Sums of squares for a spin-½ chain of period two with YYX, XZX, ZIX and XX terms

Each cell n ∈ ℤ has two spins ½, with Pauli matrices (Xₙ, Yₙ, Zₙ) and (X′ₙ, Y′ₙ, Z′ₙ), and

H = Σₙ [Y′ₙYₙ₊₁X′ₙ₊₁ − 0.75 XₙZ′ₙXₙ₊₁ + 1.5 ZₙXₙ₊₁ − X′ₙXₙ₊₁].

Bound the ground-state energy per cell, e, by writing H as a constant plus squares.

Bounds are rounded outwards (lower ones down, upper ones up). Gaps come from the printed numbers.

Term by term, e ≥ −4.25. Anticommuting terms do better, with a term shared among its translates where that helps: (−0.75X₁Z′₁X₂ − X′₁X₂ + 1.5Z₂X₃)² = 3.8125 and (0.5Y′₁Y₂X′₂ + 0.5Y′₂Y₃X′₃)² = 0.5, so e ≥ −√3.8125 − √0.5 ≥ −2.660.

A square A†A has a nonnegative mean, and a Pauli string's lies in [−1, 1]. Write ≃ for equality once summed over translates.
A = 5 + 2Z₁X₂ + 2Z₂X₃ + 4Y′₁Y₂X′₂ has A†A = 49 + 20Z₁X₂ + 20Z₂X₃ + 40Y′₁Y₂X′₂ ≃ 49 + 40Z₁X₂ + 40Y′₁Y₂X′₂.
B = 5 − 4X′₁X₂ + 2Z₂X₃ − 3X₁Z′₁X₂ has B†B = 54 − 40X′₁X₂ + 20Z₂X₃ − 30X₁Z′₁X₂ ≃ 54 − 40X′₁X₂ + 20Z₁X₂ − 30X₁Z′₁X₂.
The summand of H is then ≃ 0.025 A†A + 0.025 B†B − 2.575, so e ≥ −2.575.

Matrix-product states of bond dimension χ give e ≤ −2.175 (χ = 2), −2.231 (χ = 4), −2.235 (χ = 8) and −2.236 (χ = 16 to 32). From its unrounded means, the best has ⟨A†A⟩ = 11.46 and ⟨B†B⟩ = 2.09. With their weights these contribute 0.287 + 0.052 = 0.339, which up to rounding is its excess over −2.575. The best product state found has −1.682, which puts the correlation energy at about 0.554. Gaps to −2.236 below are fractions of that.

A semidefinite program finds the best squares built from all strings, of limited length, in a window of sites (ordered 1, 1′, 2, …), with leftover terms of H bounded by their size:

most factors | most sites spanned | window | strings | e ≥ | gap | time
1 | 1 | 4 | 13 | −4.25 | 364% | 0.02 s
1 | 1 | 12 | 37 | −4.25 | 364% | 0.03 s
2 | 2 | 4 | 40 | −2.730 | 89% | 0.03 s
2 | 2 | 10 | 112 | −2.579 | 62% | 0.2 s
2 | 3 | 6 | 100 | −2.482 | 44% | 0.1 s
3 | 3 | 4 | 112 | −2.645 | 74% | 0.08 s
3 | 3 | 6 | 208 | −2.327 | 16% | 0.8 s
2 | 3 | 10 | 184 | −2.470 | 42% | 1 s
3 | 3 | 8 | 304 | −2.311 | 14% | 11 s
3 | 4 | 6 | 397 | −2.312 | 14% | 5 s

So −2.311 ≤ e ≤ −2.236. The lower bound comes from the row (3, 3, 8), by a separate certificate that is not printed. The row (2, 3, 6) falls from −2.482 to −2.521 when the squares may not use ZₙX′ₙ anywhere, −2.509 without Y′ₙXₙ₊₁, −2.503 without the identity, −2.499 without XₙXₙ₊₁, −2.499 without X′ₙXₙ₊₁, −2.495 without Yₙ, −2.493 without Xₙ and −2.491 without Y′ₙX′ₙ₊₁. Other strings, which it uses no more than these, were not tested.

uncertified mean | best row's optimum | trial state
Y′ₙYₙ₊₁X′ₙ₊₁ | −0.599 | −0.536
XₙZ′ₙXₙ₊₁ | 0.473 | 0.465
ZₙXₙ₊₁ | −0.415 | −0.402
X′ₙXₙ₊₁ | 0.734 | 0.748